A quantum dot of 24 unit cubes in four layers

Layer 1:
· · · · ·
A · · · ·
· · · · ·
· · · · ·

Layer 2:
· B · · ·
C D E F ·
G H I J ·
K · · · ·

Layer 3:
· · · L M
· N O P Q
· R S T U
V · · · ·

Layer 4:
· · · · ·
· · W X ·
· · · · ·
· · · · ·

Layers are stacked along z, with x to the right and y up the page. Bound the lowest eigenvalue λ of the continuum −∇² in the union of A to X, with ψ = 0 on its surface. Then bound the probabilities of some well-occupied cubes.

Bounds, including those on probabilities, are rounded outwards (lower ones down, upper ones up). Gaps and the probabilities' ranges come from the printed bounds.

Enlarging the dot lowers λ, so the enclosing 5×4×4 box gives λ ≥ π²(1/25 + 1/16 + 1/16) ≥ 1.628. The ball of the same volume 24, with a radius just under 1.7895, lies lower too (Faber–Krahn), so λ ≥ π²/1.7895² ≥ 3.082. Along a wall-to-wall chord of length ℓ, the kinetic energy is at least π²/ℓ² per unit probability. Summed over the axis-parallel chords through a point, 1/ℓ² is 1/16 + 1/9 + 1/9 = 41/144 in P; 1/16 + 1/9 + 1/4 = 61/144 in C, D, E, F, H, O and T; 1/16 + 1/4 + 1/4 = 9/16 in I, J, N, R and S; 1/16 + 1/9 + 1 = 169/144 in G, Q and U; 1/9 + 1/4 + 1 = 49/36 in K, L, M, W and X; 1/9 + 1 + 1 = 19/9 in B; and no less in A and V. So λ ≥ 41π²/144 ≥ 2.810.

A plane section, which costs at least its own lowest level (certified separately), can replace two of the chords. Each cube then pays for its section and for the chord normal to it.

normal | sections and their lower bounds | a cheapest cube | λ ≥
x | FJLPTX 4.31; BDHNR, EIOSW 4.69; ACGKV 8.98; MQU 10.96 | F: 4.31 + π²/16 | 4.92
y | ACDEFNOPQWX 2.55; GHIJRSTU 3.43; KV, LM 12.33; B 19.73 | C: 2.55 + π²/9 | 3.64
z | LMNOPQRSTU 2.53; BCDEFGHIJK 2.84; WX 12.33; A, V 19.73 | O: 2.53 + π²/9 | 3.62

The inscribed 3×2×2 box DEFHIJNOPRST gives λ ≤ 11π²/18 ≤ 6.032. A better trial state mixes the normalized ground states of four boxes, each extended by zero: u₁ on DEFHIJNOPRST (3×2×2, level 6.032), u₂ on CDEFGHIJ (4×2×1, level 12.96), u₃ on EFOPWX (2×1×3, level 13.44) and u₄ on LMPQTU (2×3×1, level 13.44). Where they overlap, (∫uᵢuⱼ, ∫∇uᵢ·∇uⱼ) is (0.534, 2.97) for u₁u₂; (0.394, 1.84) for u₁u₃; (0.0907, 0.00696) for u₁u₄; (0.129, 0.540) for u₂u₃; (0.163, −0.0447) for u₃u₄. These are rounded to the safe side, and ψ = 20u₁ + u₂ + 2u₃ + 2u₄ has ∫ψ² ≥ 470.956 and ∫|∇ψ|² ≤ 2801.6392, so λ ≤ 5.949.

Hersch's method gives each shared face its own number p, and adds p∫ψ² over that face to the energy on one side and −p∫ψ² on the other, which changes nothing in total. Each cube then separates into intervals with these Robin coefficients at their ends (∞ at walls), and λ is at least the lowest cube's level. The table gives each interval's two coefficients and its ground state, with rounded constants and coordinates measured within the cube, and adds up the exact levels, each rounded down.

cube | x ends: ground state | y | z | level ≥
A | (∞, ∞): sin(πx) | (∞, ∞): sin(πy) | (∞, −3.8): sinh(3.80z) | 9.86 + 9.86 − 14.42 = 5.30
B | (∞, ∞): sin(πx) | (−3.8, ∞): sinh(3.80(1−y)) | (∞, ∞): sin(πz) | 9.86 − 14.42 + 9.86 = 5.30
C | (∞, −2.2): sinh(2.14x) | (0.7, ∞): sin(1.92(1−y)) | (3.8, ∞): sin(2.55(1−z)) | −4.58 + 3.68 + 6.50 = 5.60
D | (2.2, −0.4): sin(0.753x + 0.33) | (0.1, 3.8): sin(1.31(1−y) + 0.33) | (∞, 0.3): sin(1.74z) | 0.56 + 1.72 + 3.03 = 5.31
E | (0.4, 0.3): cos(0.812x − 0.46) | (0, ∞): cos(πy/2) | (∞, −0.1): sin(1.50z) | 0.65 + 2.46 + 2.26 = 5.37
F | (−0.3, ∞): sin(1.35(1−x)) | (0.1, ∞): sin(1.63(1−y)) | (∞, −0.7): sin(0.921z) | 1.82 + 2.66 + 0.84 = 5.32
G | (∞, −2.2): sinh(2.14x) | (3.3, −0.7): sin(0.393y + 0.12) | (∞, ∞): sin(πz) | −4.58 + 0.15 + 9.86 = 5.43
H | (2.2, −0.5): sin(0.616x + 0.27) | (∞, −0.1): sin(1.50y) | (∞, 0.2): sin(1.69z) | 0.37 + 2.26 + 2.85 = 5.48
I | (0.5, 0.4): cos(0.914x − 0.50) | (∞, 0): sin(πy/2) | (∞, −0.2): sin(1.43z) | 0.83 + 2.46 + 2.05 = 5.34
J | (−0.4, ∞): sin(1.26(1−x)) | (∞, −0.1): sin(1.50y) | (∞, −0.4): sin(1.26z) | 1.59 + 2.26 + 1.59 = 5.44
K | (∞, ∞): sin(πx) | (∞, −3.3): sinh(3.29y) | (∞, 3.8): sin(2.55z) | 9.86 − 10.83 + 6.50 = 5.53
L | (∞, 2): sin(2.29x) | (−3.1, ∞): sinh(3.09(1−y)) | (∞, ∞): sin(πz) | 5.23 − 9.54 + 9.86 = 5.55
M | (−2, ∞): sinh(1.92(1−x)) | (−1.2, ∞): sinh(0.790(1−y)) | (∞, ∞): sin(πz) | −3.67 − 0.63 + 9.86 = 5.56
N | (∞, −0.7): sin(0.921x) | (0.1, ∞): sin(1.63(1−y)) | (−0.3, ∞): sin(1.35(1−z)) | 0.84 + 2.66 + 1.82 = 5.32
O | (0.7, 0.1): cos(0.825x − 0.70) | (0.4, ∞): sin(1.79(1−y)) | (0.1, 2.7): sin(1.23(1−z) + 0.43) | 0.67 + 3.20 + 1.50 = 5.37
P | (−0.1, 2.4): sin(1.06(1−x) + 0.42) | (0.4, 3.1): sin(1.42(1−y) + 0.43) | (0.7, 2.6): sin(1.49(1−z) + 0.52) | 1.12 + 2.00 + 2.21 = 5.33
Q | (−2.4, ∞): sinh(2.36(1−x)) | (0.4, 1.2): cos(1.14y − 0.34) | (∞, ∞): sin(πz) | −5.56 + 1.31 + 9.86 = 5.61
R | (∞, −0.6): sin(1.05x) | (∞, −0.1): sin(1.50y) | (−0.2, ∞): sin(1.43(1−z)) | 1.10 + 2.26 + 2.05 = 5.41
S | (0.6, 0.4): cos(0.956x − 0.56) | (∞, −0.4): sin(1.26y) | (0.2, ∞): sin(1.69(1−z)) | 0.91 + 1.59 + 2.85 = 5.35
T | (−0.4, 2.5): sin(0.797(1−x) + 0.31) | (∞, −0.4): sin(1.26y) | (0.4, ∞): sin(1.79(1−z)) | 0.63 + 1.59 + 3.20 = 5.42
U | (−2.5, ∞): sinh(2.46(1−x)) | (∞, −0.4): sin(1.26y) | (∞, ∞): sin(πz) | −6.08 + 1.59 + 9.86 = 5.37
V | (∞, ∞): sin(πx) | (∞, ∞): sin(πy) | (−3.8, ∞): sinh(3.80(1−z)) | 9.86 + 9.86 − 14.42 = 5.30
W | (∞, 0.1): sin(1.63x) | (∞, ∞): sin(πy) | (−2.7, ∞): sinh(2.67(1−z)) | 2.66 + 9.86 − 7.16 = 5.36
X | (−0.1, ∞): sin(1.50(1−x)) | (∞, ∞): sin(πy) | (−2.6, ∞): sinh(2.57(1−z)) | 2.26 + 9.86 − 6.61 = 5.51

Hence λ ≥ 5.30, set by A, B and V, which beats the planes' 4.92. Subdividing tightens this. Each row below uses the optimal p on its grid for the lower bound, and Rayleigh–Ritz with piecewise triquadratic functions for the upper one. Graded parts grow as 1:3:5 from both ends.

parts per side | numbers p | functions | lower | upper | gap/upper | time
1 | 36 | 77 | 5.38 | 5.76 | 6.6% | 20 ms
2 equal | 432 | 1019 | 5.49 | 5.69 | 3.5% | 0.1 s
4 equal | 4032 | 10103 | 5.578 | 5.669 | 1.6% | 1.7 s
4 graded | 4032 | 10103 | 5.601 | 5.663 | 1.1% | 1.8 s
6 graded | 14256 | 36467 | 5.628 | 5.659 | 0.55% | 13 s

Add a potential ±v where the ground state has probability P. As a trial state it gives λ(±v) ≤ λ ± vP, so with λ ≤ 5.659, Hersch's lower bounds on λ(+v) and λ(−v) confine P.

place | v | λ(+v) ≥ | λ(−v) ≥ | proved range of P | best trial state
O | 2 | 5.895 | 5.224 | 11.8% to 21.8% | 16.5%
S | 2 | 5.839 | 5.300 | 9.0% to 18.0% | 13.5%
E | 2 | 5.829 | 5.311 | 8.5% to 17.4% | 13.1%